A strict-correlation bound on the ground state of six electrons hopping on 8 sites of a triangular lattice

A finite lattice model has six spin-½ electrons, at most two per site. Along two unit vectors at 60°, the sites are A (2,0), B (1,1), C (2,1), D (0,2), E (1,2), F (2,2), G (0,3), H (1,3):

    A
   B C
  D E F
   G H

The softened Coulomb pair energy 120/(r + 1) is rounded to w = 60, 44, 40, 33 at squared distances r² = 1, 3, 4, 7. A pair on one site has w = 120. A trap 18r² around E gives the rounded site energies v = A 54, B 18, C 18, D 18, E 0, F 18, G 18, H 18. With n_i counting the particles on site i, the Hamiltonian is Ĥ = T + Σ v_i n_i + W, where W is the total repulsion and T hops with amplitude −t = −5 along the bonds AB, AC, BC, BD, BE, CE, CF, DE, DG, EF, EG, EH, FH, GH. E₀ is its lowest eigenvalue.

Bounds are rounded outwards (lower ones down, upper ones up). Gaps come from the printed numbers.

The pair energies are
    A   B   C   D   E   F   G   H
A 120  60  60  40  44  40  33  33
B     120  60  60  60  44  44  40
C         120  44  60  60  40  44
D             120  60  40  60  44
E                 120  60  60  60
F                     120  44  60
G                         120  60
H                             120

Upper bounds. Without hopping, a best configuration (list of occupied sites) is ABDFGH, with repulsion 702 and site energy 144, so E₀ ≤ 846. A trial vector from diagonalizing 3136 states of least |S_z| gives E₀ ≤ 823.24, with ⟨n⟩ = A 0.83, B 0.58, C 0.58, D 0.96, E 0.18, F 0.96, G 0.96, H 0.96 (rounding makes them total 6.01). Gaps are relative to the 22.76 that hopping gains.

Lower bounds. For any potential u, Ĥ = (T + Σ (v_i + u_i) n_i) + (W − Σ u_i n_i). The first part describes free fermions, and is at least the sum of its lowest filled levels, which are rounded down here. The second is classical, and is at least its minimum over the 784 configurations.
1. Take u = 0. The filled levels sum to −2·8.98 + 2·12.35 + 2·13.00 = 32.74. The classical minimum is 702, at ABDFGH (tied with ACDFGH). So E₀ ≥ 734.74 (gap 389%).
2. Take u = −v, which leaves bare hopping. The filled levels sum to −2·18.93 − 2·8.05 − 2·5.00 = −63.96. The classical minimum is 702 + 144 = 846, at ABDFGH (tied with ACDFGH). So E₀ ≥ 782.04 (gap 181%).
3. Take the mean field of the trial occupations, Σ_{j≠i} w_ij ⟨n_j⟩ + 60⟨n_i⟩, rounded and shifted: u = (0, 44, 44, 33, 80, 33, 35, 35). The filled levels sum to 2·39.76 + 2·47.37 + 2·48.19 = 270.64. The classical minimum is 742 − 227 = 515, at ABEFGH (tied with ACDEGH). So E₀ ≥ 785.64 (gap 165%).
4. Maximize over u, which is Kohn–Sham theory with the strictly correlated functional, and round: u = (0, 42, 42, 38, 78, 38, 35, 35). The filled levels sum to 2·40.80 + 2·47.60 + 2·50.77 = 278.34. The classical minimum is 745 − 231 = 514, at ABDEFH (tied with ABDFGH, ABEFGH, ACDEFG, ACDEGH, ACDFGH, ADEFGH and BCDFGH). So E₀ ≥ 792.34 (gap 136%).

Before u is rounded, mixtures of the free ground states and of the classical minima share one density, A 0.85, B 0.57, C 0.57, D 0.91, E 0.19, F 0.91, G 1.00, H 1.00 (uncertified). The determinant of the filled levels is itself a trial state, with energy at most 875.8, which is worse than not hopping at all. The gap of 30.90 has two sources: the trial vector lies 22.30 above step 4's sum of levels and 8.60 above its classical minimum. Eight of the vector's likeliest configurations are
configuration | repulsion W | Σu | W − Σu above its minimum | probability
ABDFGH | 702 | 188 | 0 | 0.282
ACDFGH | 702 | 188 | 0 | 0.282
BCDFGH | 744 | 230 | 0 | 0.129
ADEFGH | 738 | 224 | 0 | 0.032
ABEFGH | 742 | 228 | 0 | 0.015
ACDEGH | 742 | 228 | 0 | 0.015
ABDEFH | 745 | 231 | 0 | 0.014
ACDEFG | 745 | 231 | 0 | 0.014

Changing the hopping, with u optimized anew and each gap relative to that hopping's gain:
t | E₀ ≥, with u = 0 | E₀ ≥, best u | E₀ ≤ | gap
1 | 767.9 | 836.30 | 844.13 | 419%
3 | 754.4 | 815.16 | 835.97 | 207%
5 | 734.7 | 792.34 | 823.24 | 136%
10 | 677.7 | 731.80 | 778.70 | 70%
30 | 430.0 | 479.52 | 545.37 | 22%
100 | −460.5 | −413.35 | −339.34 | 6.2%